A ladder of bounds on the lowest ¹Σ⁺, ³Σ⁺ and ³Π levels of FHe⁹⁺ at R = 1.25 bohr

Two electrons move in the continuum around fixed nuclei: F and He are a distance R apart, where R = 1.25. In atomic units Ĥ = h₁ + h₂ + 1/r₁₂, with h = −∇²/2 − 9/r_F − 2/r_He. Energies omit the nuclear repulsion, 18/1.25 = 14.4. The point group is C∞v, of whose rotations about the z axis only multiples of 45° are used to sort the states. In each of the sectors ¹Σ⁺ (totally symmetric), ³Σ⁺ and ³Π (transforming like x), the levels are E₀ ≤ E₁ ≤ …, with each multiplet counted once. Enclose E₀.

Bounds are rounded outwards (lower ones and ρ down, upper ones up). Percentage gaps come from the printed numbers.

The simplest bound unites the centres. With the hydrogen-like g_A = −∇²/2 − 11/r_A, h = (9/11)g_F + (2/11)g_He, so dropping the repulsion and filling each g's shells gives at least −121 for singlets (1s²) and −75.625 for triplets (1s 2s). The states of h below −5 are counted by the eigenvalues above 1 of its Birman–Schwinger kernel. Expanding that in 1300 Sturmians, with a bound on the rest, shows that eigenvalue number 15 is at most 0.942, so there are only 14: 6×σ + 3×π + δ. Gaussian orbitals |i⟩ approximate those, and 6×σ + 3×π + δ more, marked °, allow for correlation. Bounds on their residuals prove h ≥ Σ eᵢ|i⟩⟨i| − 5(1 − P), where P projects on all 28. These are the main ones used below, with their radius about the centre of charge, their mean inverse distance from each kind of centre (which shows where they sit) and their e:

orbital | √⟨r²⟩ | ⟨1/r_F⟩ | ⟨1/r_He⟩ | e
1σ | 0.297 | 9.00 | 0.80 | −42.108
2σ | 0.598 | 2.13 | 1.20 | −12.341
1π | 0.637 | 2.26 | 0.78 | −11.665
3σ | 0.798 | 2.28 | 0.63 | −11.375
4σ | 1.1 | 1.13 | 2.33 | −8.128
2π | 1.2 | 1.05 | 0.99 | −6.305
5σ | 1.3 | 1.02 | 0.73 | −5.872
3π | 1.4 | 1.04 | 0.54 | −5.561
4π° | 1.1 | 1.85 | 0.71 | −2.092

¹Σ⁺ has 12·13/2 (σ⊗σ) + 6·7/2 (π⊗π) + 2·3/2 (δ⊗δ) = 102 configurations. ³Σ⁺ has 12·11/2 (σ⊗σ) + 6·5/2 (π⊗π) + 2·1/2 (δ⊗δ) = 82 configurations. ³Π has 12·6 (σ⊗π) + 6·2 (π⊗δ) = 84 configurations. Without repulsion a configuration has its bare energy, the sum of its e. A state with an electron outside P is only known to lie above −42.108 − 5 = −47.108, a ceiling on every bound from these orbitals. Bazley's projection restores part of the repulsion: by Cauchy–Schwarz, 1/r₁₂ is at least the operator that is (Q r₁₂ Q)⁻¹ on a set Q of configurations and 0 elsewhere, so that replacement lowers every level.

Alone in Q, a configuration is lifted by 1/⟨r₁₂⟩, which is less than its true ⟨1/r₁₂⟩, while the others stay at their bare energies. The lowest few are:

sector | configuration | bare | ⟨r₁₂⟩ | bare + 1/⟨r₁₂⟩ | ⟨1/r₁₂⟩
¹Σ⁺ | (1σ)² | −42.108 − 42.108 = −84.216 | 0.2430 | −80.10 | 5.63
¹Σ⁺ | 1σ 2σ | −42.108 − 12.341 = −54.449 | 0.6556 | −52.92 | 2.11
¹Σ⁺ | 1σ 3σ | −42.108 − 11.375 = −53.483 | 0.6283 | −51.89 | 2.22
¹Σ⁺ | 1σ 4σ | −42.108 − 8.128 = −50.236 | 1.198 | −49.40 | 1.13
³Σ⁺ | 1σ 2σ | −42.108 − 12.341 = −54.449 | 0.6754 | −52.97 | 1.80
³Σ⁺ | 1σ 3σ | −42.108 − 11.375 = −53.483 | 0.6471 | −51.94 | 1.85
³Σ⁺ | 1σ 4σ | −42.108 − 8.128 = −50.236 | 1.203 | −49.40 | 1.04
³Σ⁺ | 1σ 5σ | −42.108 − 5.872 = −47.980 | 1.283 | −47.20 | 0.958
³Π | 1σ 1π | −42.108 − 11.665 = −53.773 | 0.5947 | −52.09 | 2.04
³Π | 1σ 2π | −42.108 − 6.305 = −48.413 | 1.180 | −47.57 | 1.02
³Π | 1σ 3π | −42.108 − 5.561 = −47.669 | 1.284 | −46.89 | 0.993
³Π | 1σ 4π° | −42.108 − 2.092 = −44.200 | 0.9273 | −43.12 | 1.71

With Q made of all configurations of the lowest orbitals (5.4 s in all), each sector's first two levels are bounded as follows:

orbitals | size of Q in ¹Σ⁺ | E₀ ≥ | E₁ ≥ | size of Q in ³Σ⁺ | E₀ ≥ | E₁ ≥ | size of Q in ³Π | E₀ ≥ | E₁ ≥
1 | 1 | −80.102 | −54.449 | 0 | −54.449 | −53.483 | 0 | −53.773 | −48.413
2 | 3 | −80.052 | −53.483 | 1 | −53.483 | −52.969 | 0 | −53.773 | −48.413
4 | 4 | −80.043 | −53.483 | 1 | −53.483 | −52.969 | 2 | −52.088 | −48.413
5 | 7 | −79.974 | −52.895 | 3 | −52.967 | −51.916 | 3 | −52.081 | −48.413
8 | 13 | −79.960 | −52.825 | 7 | −52.910 | −51.910 | 8 | −52.056 | −47.669
14 | 28 | −79.930 | −52.795 | 18 | −52.887 | −51.853 | 21 | −52.009 | −47.545
21 | 61 | −79.763 | −52.684 | 46 | −52.813 | −51.754 | 50 | −51.903 | −47.461
28 | 102 | −79.127 | −52.556 | 82 | −52.754 | −51.685 | 84 | −51.824 | −47.450

For a normalized ψ of K symmetrized correlated Gaussians, λ = ⟨Ĥ⟩ is an upper bound and r = (Ĥ − λ)ψ is the residual. If λ < ρ ≤ E₁, then (Ĥ − E₀)(Ĥ − ρ) ≥ 0, which gives Temple's E₀ ≥ λ − ‖r‖²/(ρ − λ). Even with half its kinetic energy, h is certified to stay above −87. So with T the electrons' kinetic energy and any s > 0, Ĥ + c ≥ (T + s)/2 for c = 174 + s/2. Dividing the product by Ĥ + c discounts the residual's short wavelengths, and gives the weighted bound E₀ ≥ λ − μ(ρ + c)/(ρ − λ) for a certified μ ≥ 2⟨r|(T + s)⁻¹|r⟩. Both norms are rounded up far enough to cover the rounding of λ.

¹Σ⁺ has ρ = −52.56, s = 50 and c = 199:

K | λ | ‖r‖² | μ | Temple's bound | weighted bound | seconds
1 | −71.338 | 3780 | 13.6 | −272.7 | −177.398 | 0.02
2 | −77.023 | 3310 | 3.65 | −212.4 | −98.873 | 0.03
4 | −78.330 | 2250 | 0.924 | −165.7 | −83.581 | 0.07
8 | −78.704 | 736 | 0.0719 | −106.9 | −79.107 | 0.1
16 | −78.7311 | 316 | 0.00512 | −90.9 | −78.7598 | 0.3
32 | −78.73299 | 93.3 | 0.000265 | −82.30 | −78.73448 | 0.7
64 | −78.7330879 | 40.7 | 1.02×10⁻⁵ | −80.29 | −78.7331450 | 2.0

In the last row ρ − λ = 26.1730879, so the weighted bound subtracts 1.02×10⁻⁵·146.44/26.1730879 ≤ 0.0000571.

³Σ⁺ has ρ = −51.69, s = 50 and c = 199:

K | λ | ‖r‖² | μ | Temple's bound | weighted bound | seconds
4 | −52.304 | 932 | 0.262 | −1570.3 | −115.163 | 0.07
8 | −52.518 | 652 | 0.224 | −840.0 | −92.370 | 0.1
16 | −52.688 | 407 | 0.0750 | −460.6 | −63.759 | 0.3
32 | −52.728 | 214 | 0.0101 | −258.9 | −54.162 | 0.7
64 | −52.733 | 75.9 | 0.000817 | −125.6 | −52.849 | 1.9
128 | −52.7333 | 39.0 | 8.62×10⁻⁵ | −90.2 | −52.7455 | 5.9
256 | −52.73342 | 28.7 | 1.86×10⁻⁵ | −80.3 | −52.73605 | 21

In the last row ρ − λ = 1.04342, so the weighted bound subtracts 1.86×10⁻⁵·147.31/1.04342 ≤ 0.00263.

³Π has ρ = −47.45, s = 50 and c = 199 (its Gaussians also reach ³Φ, which Bazley's bound puts above −47.108):

K | λ | ‖r‖² | μ | Temple's bound | weighted bound | seconds
2 | −50.050 | 1850 | 2.72 | −761.6 | −208.595 | 0.04
4 | −51.359 | 1340 | 0.789 | −394.2 | −81.949 | 0.1
8 | −51.739 | 737 | 0.130 | −223.6 | −56.333 | 0.2
16 | −51.792 | 267 | 0.0113 | −113.3 | −52.187 | 0.5
32 | −51.7978 | 97.0 | 0.00103 | −74.2 | −51.8338 | 1.2
64 | −51.79830 | 54.1 | 0.000198 | −64.3 | −51.80521 | 3.0
128 | −51.79836 | 34.6 | 6.44×10⁻⁵ | −59.76 | −51.80061 | 8.9

In the last row ρ − λ = 4.34836, so the weighted bound subtracts 6.44×10⁻⁵·151.55/4.34836 ≤ 0.00225.

Here are the lower bounds together. In brackets is each one's gap to the best upper bound, relative to the ionization energy (the ion's ground energy, from a separate trial function, less this level's upper bound: −42.100 + 78.733 = 36.633 for ¹Σ⁺, −42.100 + 52.733 = 10.633 for ³Σ⁺, −42.100 + 51.798 = 9.698 for ³Π).

method | ¹Σ⁺ | ³Σ⁺ | ³Π
united centres | −121 (115%) | −75.625 (215%) | −75.625 (246%)
bare | −84.216 (15%) | −54.449 (16%) | −53.773 (20%)
Bazley, one configuration | −80.102 (3.7%) | −53.483 (7.0%) | −52.092 (3.0%)
Bazley, 28 orbitals | −79.127 (1.1%) | −52.754 (0.19%) | −51.824 (0.26%)
Temple | −80.29 (4.3%) | −80.3 (259%) | −59.76 (82%)
weighted | −78.7331450 (0.00016%) | −52.73605 (0.025%) | −51.80061 (0.023%)
E₀ ∈ | [−78.7331450, −78.7330879] | [−52.73605, −52.73342] | [−51.80061, −51.79836]

³Σ⁺ − ¹Σ⁺ is in [25.9970379, 25.9997250], and the first row whose bound on ³Σ⁺ proves that order is "united centres". ³Π − ¹Σ⁺ is in [26.9324779, 26.9347850], and the first row whose bound on ³Π proves that order is "united centres". Adding 14.4 for the centres puts ¹Σ⁺ above −64.334, at least 11.138 above separated ground-state F⁷⁺ + He²⁺ (at most −(9 − 5/16)² ≤ −75.472, by a screened 1s² trial function). Adding 14.4 for the centres puts ³Σ⁺ above −38.337, at least 4.163 above separated ground-state F⁸⁺ + He⁺ (−81/2 − 2 = −42.5). The lowest triplet is ³Σ⁺, as the same methods give ³Π ≥ −51.80061 and at least −47.108 in every other sector. The last trial functions have these means, which are not bounds (Σ runs over the electrons, and equivalent centres are averaged):

state | kinetic energy | r₁₂ | 1/r₁₂ | Σ1/r_F | Σ1/r_He
¹Σ⁺ | 75.527 | 0.256 | 5.312 | 17.374 | 1.601
³Σ⁺ | 47.867 | 0.751 | 1.614 | 10.892 | 2.094
³Π | 48.801 | 0.644 | 1.891 | 11.038 | 1.576